A sum of squares for eight Pauli strings on four qubits

Each site has a spin ½ with Pauli matrices X, Y, Z, and a string is a product of these. Enclose the lowest eigenvalue E₀ of
  (a) H = −2X₁ + Z₁X₂ − X₁Z₄ + 3Y₁Z₄ − 2Y₂X₃ − 2Z₂Z₃ − 3Z₂Z₄ + X₁Y₃Y₄
  (b) H = 2X₁ + Z₁X₂ − 2X₁Z₄ − 2Y₁Z₄ − 2Y₂X₃ + 2Z₂Z₃ − Z₂Z₄ − X₁Y₃Y₄
  (c) H = 2X₁ + 2Z₁X₂ − 3X₁Z₄ + 2Y₁Z₄ + 2Y₂X₃ + 2Z₂Z₃ + 3Z₂Z₄ + 3X₁Y₃Y₄

Bounds are rounded outwards (lower ones down, upper ones up). Unless stated otherwise, percentages come from the rounded numbers as printed.

(a) Giving each term its own lowest eigenvalue, E₀ ≥ −15. The aim is to write the energy as a constant plus squares A†A, whose means cannot be negative. In A†A, two strings with real coefficients leave a cross term only if they commute, and a relative factor i reverses that. Take
  A₁ = 6 − 6Z₂Z₃ + X₁Y₃Y₄ − iZ₁Y₂Z₃
    A₁†A₁ = 74 − 72Z₂Z₃ + 12X₁Y₃Y₄ + 12Z₁X₂
  A₂ = 2 + 12Z₁X₂ − 6iZ₁Z₂X₃ + 9iZ₁Y₂Z₄ + 2iY₁X₂Y₃Y₄
    A₂†A₂ = 269 + 48Z₁X₂ − 144Y₂X₃ − 216Z₂Z₄ + 48X₁Y₃Y₄
  A₃ = 4 − 2X₁ − X₁Z₄ + 3Y₁Z₄
    A₃² = 30 − 16X₁ − 8X₁Z₄ + 24Y₁Z₄ + 4Z₄
Let W = 2A₁†A₁ + A₂†A₂ + 9A₃², and compare it with the energy term by term:
operator | coefficient in W | in 72H
X₁ | 9·(−16) = −144 | −144
Z₁X₂ | 2·12 + 48 = 72 | 72
X₁Z₄ | 9·(−8) = −72 | −72
Y₁Z₄ | 9·24 = 216 | 216
Y₂X₃ | −144 | −144
Z₂Z₃ | 2·(−72) = −144 | −144
Z₂Z₄ | −216 | −216
X₁Y₃Y₄ | 2·12 + 48 = 72 | 72
Z₄ | 9·4 = 36 | 0
1 | 2·74 + 269 + 9·30 = 687 | 0
So 72H = W − 687 − 36Z₄. As ⟨W⟩ ≥ 0 and no string's mean exceeds 1 in size, E₀ ≥ (−687 − 36)/72 = −241/24 ≥ −10.0417.

For an upper bound, take these blocks side by side (unnormalized, with Z = 1 on ↑):
  3|↑↑⟩ + (2 − 2i)|↓↑⟩ on sites 1 and 4, with ⟨X₁⟩ = ⟨X₁Z₄⟩ = 12/17, ⟨Z₁⟩ = 1/17, ⟨Z₄⟩ = 1, ⟨X₁Y₄⟩ = 0, ⟨Y₁Z₄⟩ = −12/17
  3|↑↑⟩ + i|↓↓⟩ on sites 2 and 3, with ⟨X₂⟩ = ⟨Y₃⟩ = 0, ⟨Z₂⟩ = 4/5, ⟨Y₂X₃⟩ = 3/5, ⟨Z₂Z₃⟩ = 1
A term's mean is the product of its parts' means in the blocks. This gives ⟨H⟩ = −2·(12/17) − 12/17 + 3·(−12/17) − 2·(3/5) − 2 − 3·(4/5) = −836/85 ≤ −9.8352.

Hence −10.0417 ≤ E₀ ≤ −9.8352, a gap of 2.1% of the trial energy's depth below the spectrum's mean (at 0). Numerically (uncertified) E₀ ≈ −9.9778, so the upper bound has 69% of the slack. Of the unrounded lower bound's slack in the ground state, in shares rounded to add up, the squares in turn hold 8%, 35%, 47%, and the leftover terms 10%.

(b) Term by term, E₀ ≥ −13. Take
  A₁ = 2 + 2X₂Y₃ + Z₃Z₄
    A₁² = 9 + 8X₂Y₃ + 4Z₃Z₄
  A₂ = 2 − 9Z₂Z₄ − iZ₁Y₂Z₄ − 4iX₂X₃Z₄ − 4Z₃Z₄ − 2iX₁Z₂Y₃X₄
    A₂†A₂ = 122 − 36Z₂Z₄ − 16Z₃Z₄ + 18Z₁X₂ − 72Y₂X₃ + 72Z₂Z₃ − 36X₁Y₃Y₄ − 32X₂Y₃
  A₃ = 9 + 4X₁ + Z₁X₂ − 4X₁Z₄ − 4Y₁Z₄
    A₃² = 130 + 72X₁ + 18Z₁X₂ − 72X₁Z₄ − 72Y₁Z₄ − 32Z₄
Let W = 4A₁² + A₂†A₂ + A₃²:
operator | in W | in 36H
X₁ | 72 | 72
Z₁X₂ | 18 + 18 = 36 | 36
X₁Z₄ | −72 | −72
Y₁Z₄ | −72 | −72
Y₂X₃ | −72 | −72
Z₂Z₃ | 72 | 72
Z₂Z₄ | −36 | −36
X₁Y₃Y₄ | −36 | −36
X₂Y₃ | 4·8 − 32 = 0 | 0
Z₃Z₄ | 4·4 − 16 = 0 | 0
Z₄ | −32 | 0
1 | 4·9 + 122 + 130 = 288 | 0
So 36H = W − 288 + 32Z₄. Thus E₀ ≥ (−288 − 32)/36 = −80/9 ≥ −8.8889.

For an upper bound, start from the state with X₁ = Z₂Z₃ = Z₄ = −1, Y₂X₃ = 1. With c = cos θ and s = sin θ, U = exp(iθG/2) has U†PU = cP + i·sPG if P anticommutes with G. Apply U in turn for
  G = Z₁, c₁ = 15/17, s₁ = −8/17
  G = X₂X₃Z₄, c₂ = 15/17, s₂ = −8/17
Only products of the fixed strings have nonzero means in the starting state, so ⟨X₁⟩ = −c₁ = −15/17, ⟨Z₁X₂⟩ = ⟨X₁Y₃Y₄⟩ = 0, ⟨X₁Z₄⟩ = c₁ = 15/17, ⟨Y₁Z₄⟩ = −s₁ = 8/17, ⟨Y₂X₃⟩ = c₂ = 15/17, ⟨Z₂Z₃⟩ = −1, ⟨Z₂Z₄⟩ = −s₂ = 8/17. This gives ⟨H⟩ = 2·(−15/17) − 2·(15/17) − 2·(8/17) − 2·(15/17) + 2·(−1) − 8/17 = −148/17 ≤ −8.7058.

Hence −8.8889 ≤ E₀ ≤ −8.7058, a gap of 2.1% of the trial energy's depth below the spectrum's mean (at 0). Numerically E₀ ≈ −8.8489, so the upper bound has 78% of the slack. The squares hold 15%, 29%, 24%, and the leftover terms 32%.

(c) Term by term, E₀ ≥ −19. Take
  A₁ = 3 − 6X₁Z₄ − 2Z₄ − 2iZ₁ + iY₁X₂Z₄
    A₁†A₁ = 54 − 36X₁Z₄ − 12Z₄ + 24X₁ + 24Y₁Z₄ + 12Z₁X₂
  A₂ = 3 + 2Z₂Z₃ + X₁Y₃Y₄ + Z₄
    A₂² = 15 + 12Z₂Z₃ + 6X₁Y₃Y₄ + 6Z₄ + 4Z₂Z₃Z₄
  A₃ = 4 + Z₁X₂ + 2Y₂X₃ + 3Z₂Z₄ + 2X₁Y₃Y₄
    A₃² = 34 + 8Z₁X₂ + 16Y₂X₃ + 24Z₂Z₄ + 16X₁Y₃Y₄
Let W = 2A₁†A₁ + 4A₂² + 3A₃²:
operator | in W | in 24H
X₁ | 2·24 = 48 | 48
Z₁X₂ | 2·12 + 3·8 = 48 | 48
X₁Z₄ | 2·(−36) = −72 | −72
Y₁Z₄ | 2·24 = 48 | 48
Y₂X₃ | 3·16 = 48 | 48
Z₂Z₃ | 4·12 = 48 | 48
Z₂Z₄ | 3·24 = 72 | 72
X₁Y₃Y₄ | 4·6 + 3·16 = 72 | 72
Z₄ | 2·(−12) + 4·6 = 0 | 0
Z₂Z₃Z₄ | 4·4 = 16 | 0
1 | 2·54 + 4·15 + 3·34 = 270 | 0
So 24H = W − 270 − 16Z₂Z₃Z₄. Thus E₀ ≥ (−270 − 16)/24 = −143/12 ≥ −11.9167.

For an upper bound, start from the state with X₁ = Z₃ = Z₄ = −1, Z₂ = 1. Apply U in turn for
  G = X₂X₃Z₄, c₁ = 4/5, s₁ = 3/5
  G = Y₃X₄, c₂ = 24/25, s₂ = −7/25
  G = Z₁Z₄, c₃ = 12/13, s₃ = −5/13
  G = Z₁Y₂Z₃, c₄ = 40/41, s₄ = −9/41
Then ⟨X₁⟩ = −c₃c₄ = −480/533, ⟨Z₁X₂⟩ = c₂s₄ = −216/1025, ⟨X₁Z₄⟩ = c₂c₃c₄ = 2304/2665, ⟨Y₁Z₄⟩ = s₃c₄ = −200/533, ⟨Y₂X₃⟩ = −s₁c₂c₄ = −576/1025, ⟨Z₂Z₃⟩ = −c₂c₄ = −192/205, ⟨Z₂Z₄⟩ = −c₁c₂c₄ = −768/1025, ⟨X₁Y₃Y₄⟩ = s₂ = −7/25. This gives ⟨H⟩ = 2·(−480/533) + 2·(−216/1025) − 3·(2304/2665) + 2·(−200/533) + 2·(−576/1025) + 2·(−192/205) + 3·(−768/1025) + 3·(−7/25) ≤ −11.6515.

Hence −11.9167 ≤ E₀ ≤ −11.6515, a gap of 2.3% of the trial energy's depth below the spectrum's mean (at 0). Numerically E₀ ≈ −11.6923, so the lower bound has 85% of the slack. The squares hold 50%, 14%, 32%, and the leftover terms 4%.